Lattice gas on the kagome bilayer, with V₁, V₁′, V₂, V₃ and V₄

The infinite kagome bilayer consists of the integer points (x, y, z) with z = 0 or 1, and x and y not both even, with metric R² = x² + xy + y² + z². Each site has an occupation n = 0 or 1, and H = Σ V nᵢnⱼ, counting each pair once, with couplings labelled by symmetry class.

class | R² | example | pairs per site
1 | 1 | (1,0,0) to (0,1,0), Δz = 0 | 2
1′ | 1 | (1,0,0) to (1,0,1), Δz = ±1 | 1/2
2 | 2 | (0,1,0) to (1,0,1) | 2
3 | 3 | (−1,0,0) to (0,1,0) | 2
4 | 4 | (−1,0,0) to (0,1,1), Δz = ±1 | 2

Bound the least energy per site E₀ at each density θ from 0 to 1/2, for (V₁, V₁′, V₂, V₃, V₄) = (20, 10, −22, 15, 17), (3, 2, −2, 1, 1) and (3, 2, 3, 2, 1).

With spatial averages θ = ⟨n⟩ and P = ⟨nᵢnⱼ⟩, the energy per site is E = 2V₁P₁ + (1/2)V₁′P₁′ + 2V₂P₂ + 2V₃P₃ + 2V₄P₄. An inequality that holds in every state of a small cluster can be averaged over all the cluster's symmetry images. That makes it a linear constraint on these moments in any configuration, periodic or not. Below, a, b, c, … are the values on a cluster's sites, in order, and brackets give the classes of their pairs. Coexisting domains of two structures attain the chord between their points (θ, E). Kanamori's method proves a chord to be E₀ by writing E minus the chord as a sum of nonnegative terms.

For (20, 10, −22, 15, 17), E = 40P₁ + 5P₁′ − 44P₂ + 30P₃ + 34P₄. A search of periodic cells suggests these structures, with moments (θ, P₁, P₁′, P₂, P₃, P₄):
I: the empty lattice; (0, 0, 0, 0, 0, 0); E = 0
II: particles only at (1,1,0), (0,1,1), with periods (2,0,0), (−2,4,0) (12-site cell); (1/6, 0, 0, 1/12, 0, 0); E = −11/3
III: particles only where 2x + y + 2z ≡ 1 mod 4 (12-site cell); (1/3, 0, 0, 1/6, 1/6, 0); E = −7/3
IV: particles only where 4x + 2y + z ≡ 0, 1, 3, 4, 9, 10 mod 12 (18-site cell); (4/9, 1/9, 1/9, 5/18, 1/3, 0); E = 25/9
V: particles only at (3,0,0), (0,1,0), (1,1,0), (3,1,0), (0,3,0), (1,4,0), (1,0,1), (3,0,1), (0,1,1), (2,1,1), (1,3,1), (1,5,1), with periods (2,2,0), (4,−4,0) (24-site cell); (1/2, 1/6, 1/6, 1/3, 1/3, 1/12); E = 17/3

On the triangle a (1,0,0), b (0,1,0), c (1,1,1) [ab in class 1; ac, bc in 2], the integer N = a+b−c has ⟨N⟩ = θ and ⟨N²⟩ = 3θ + 2P₁ − 4P₂, so N(N−1) ≥ 0 gives L₁ = θ + P₁ − 2P₂ ≥ 0.
Chord I–II is exact, as E + 22θ = 22L₁ + 18P₁ + 5P₁′ + 30P₃ + 34P₄ ≥ 0.
On the 5-site cluster a (1,0,0), b (0,1,0), c (1,1,0), d (1,0,1), e (0,1,1) [ab, ac, bc, de in 1; ad, be in 1′; ae, bd, cd, ce in 2], N = a+b+c−d−e has ⟨N⟩ = θ and ⟨N²⟩ = 5θ + 8P₁ − 4P₁′ − 8P₂, so N(N−1) ≥ 0 gives L₂ = θ + 2P₁ − P₁′ − 2P₂ ≥ 0.
On a (1,−1,0), b (−1,0,0), c (0,1,0), d (1,−1,1), e (−1,0,1), f (0,1,1) [ad, be, cf in 1′; ab, ac, bc, de, df, ef in 3; ae, af, bd, bf, cd, ce in 4], N = a+b+c+d+e+f has ⟨N⟩ = 6θ and ⟨N²⟩ = 6θ + 6P₁′ + 12P₃ + 12P₄, so (N−1)(N−2) ≥ 0 gives L₃ = 1 − 6θ + 3P₁′ + 6P₃ + 6P₄ ≥ 0.
Chord II–III is exact, as E − (8θ − 5) = 12L₁ + 10L₂ + 5L₃ + 8P₁ + 4P₄ ≥ 0.
On (1,0,0), (0,1,0), (1,1,0) [all pairs in class 1], (a+b+c−1)(a+b+c−2) ≥ 0 gives L₄ = 1 − 3θ + 3P₁ ≥ 0.
On the sites of L₃, N = a+b+c+d+e+f has ⟨N⟩ = 6θ and ⟨N²⟩ = 6θ + 6P₁′ + 12P₃ + 12P₄, so (N−2)(N−3) ≥ 0 gives L₅ = 1 − 4θ + P₁′ + 2P₃ + 2P₄ ≥ 0.
Chord III–IV is exact, as E − (46θ − 53/3) = 12L₁ + 10L₂ + (8/3)L₄ + 15L₅ + 4P₄ ≥ 0.
On (−1,0,0), (0,1,0), (1,−1,1) [ab in 3; ac, bc in 4], (a+b+c−1)(a+b+c−2) ≥ 0 gives L₆ = 1 − 3θ + P₃ + 2P₄ ≥ 0.
Chord IV–V is exact, as E − (52θ − 61/3) = 14L₁ + 8L₂ + (10/3)L₄ + 13L₅ + 4L₆ ≥ 0.

So at chemical potential μ the ground state has θ = 1/6 for −22 < μ < 8, θ = 1/3 for 8 < μ < 46 and θ = 4/9 for 46 < μ < 52. A linear program at fixed θ also bounds E₀, starting from the range that the one-site moment leaves each term alone (Fréchet's inequalities). The table gives its bound at the θ of II, III, IV and V as larger clusters are admitted, and the worst gap there, relative to the 127/12 by which V beats a random arrangement with the same θ, which has E = 65/4.

θ | 1/6 | 1/3 | 4/9 | 1/2 | gap
each term alone (Fréchet) | −22/3 | −44/3 | −176/9 | −22 | 261%
plus L on ≤ 3 sites | −11/3 | −22/3 | −19/9 | 1/2 | 49%
plus L on ≤ 5 sites | −11/3 | −22/3 | −19/9 | 1/2 | 49%
plus L on ≤ 6 sites | −11/3 | −7/3 | 25/9 | 17/3 | 0

For (3, 2, −2, 1, 1), E = 6P₁ + P₁′ − 4P₂ + 2P₃ + 2P₄. The candidates are:
I: θ = 0, E = 0
II: θ = 1/6, E = −1/3
VI: particles only at (1,1,0), (1,0,1), with periods (2,0,0), (0,2,0) (6-site cell); (1/3, 0, 0, 1/6, 0, 1/6); E = −1/3
VII: particles only where x + z ≡ 1 mod 2 (6-site cell); (1/2, 1/6, 0, 1/3, 1/6, 1/3); E = 2/3

Chord I–II is exact, as E + 2θ = 2L₁ + 4P₁ + P₁′ + 2P₃ + 2P₄ ≥ 0.
Chord II–VI is exact, as E + 1/3 = 2L₁ + (1/3)L₃ + 4P₁ ≥ 0.
Chord VI–VII is exact, as E − (6θ − 7/3) = 2L₁ + (4/3)L₄ + L₅ ≥ 0.
So θ = 1/6 for −2 < μ < 0 and θ = 1/3 for 0 < μ < 6.

For (3, 2, 3, 2, 1), E = 6P₁ + P₁′ + 6P₂ + 4P₃ + 2P₄. The candidates are:
I: θ = 0, E = 0
VIII: particles only where 2y + z ≡ 1 mod 4 (6-site cell); (1/6, 0, 0, 0, 0, 0); E = 0
IX: particles only where x ≡ 0 mod 2 (6-site cell); (1/3, 0, 1/3, 0, 0, 0); E = 1/3
X: particles only at (1,1,0), (1,0,1), (1,1,1), with periods (2,0,0), (0,2,0) (6-site cell); (1/2, 1/6, 1/3, 1/6, 1/6, 1/6); E = 10/3

Chord I–VIII is exact, as E = 6P₁ + P₁′ + 6P₂ + 4P₃ + 2P₄ ≥ 0.
Chord VIII–IX is exact, as E − (2θ − 1/3) = (1/3)L₃ + 6P₁ + 6P₂ + 2P₃ ≥ 0.
On (1,−1,0), (−1,0,0), (0,1,0) [all pairs in class 3], (a+b+c−1)(a+b+c−2) ≥ 0 gives L₇ = 1 − 3θ + 3P₃ ≥ 0.
On the sites of L₁, (a+b+c−1)(a+b+c−2) ≥ 0 gives L₈ = 1 − 3θ + P₁ + 2P₂ ≥ 0.
Chord IX–X is exact, as E − (18θ − 17/3) = L₄ + L₅ + (2/3)L₇ + 3L₈ ≥ 0.
So θ = 1/6 for 0 < μ < 2 and θ = 1/3 for 2 < μ < 18.

The searches whose results were kept took 0.01 s, with candidate clusters and inequalities already listed.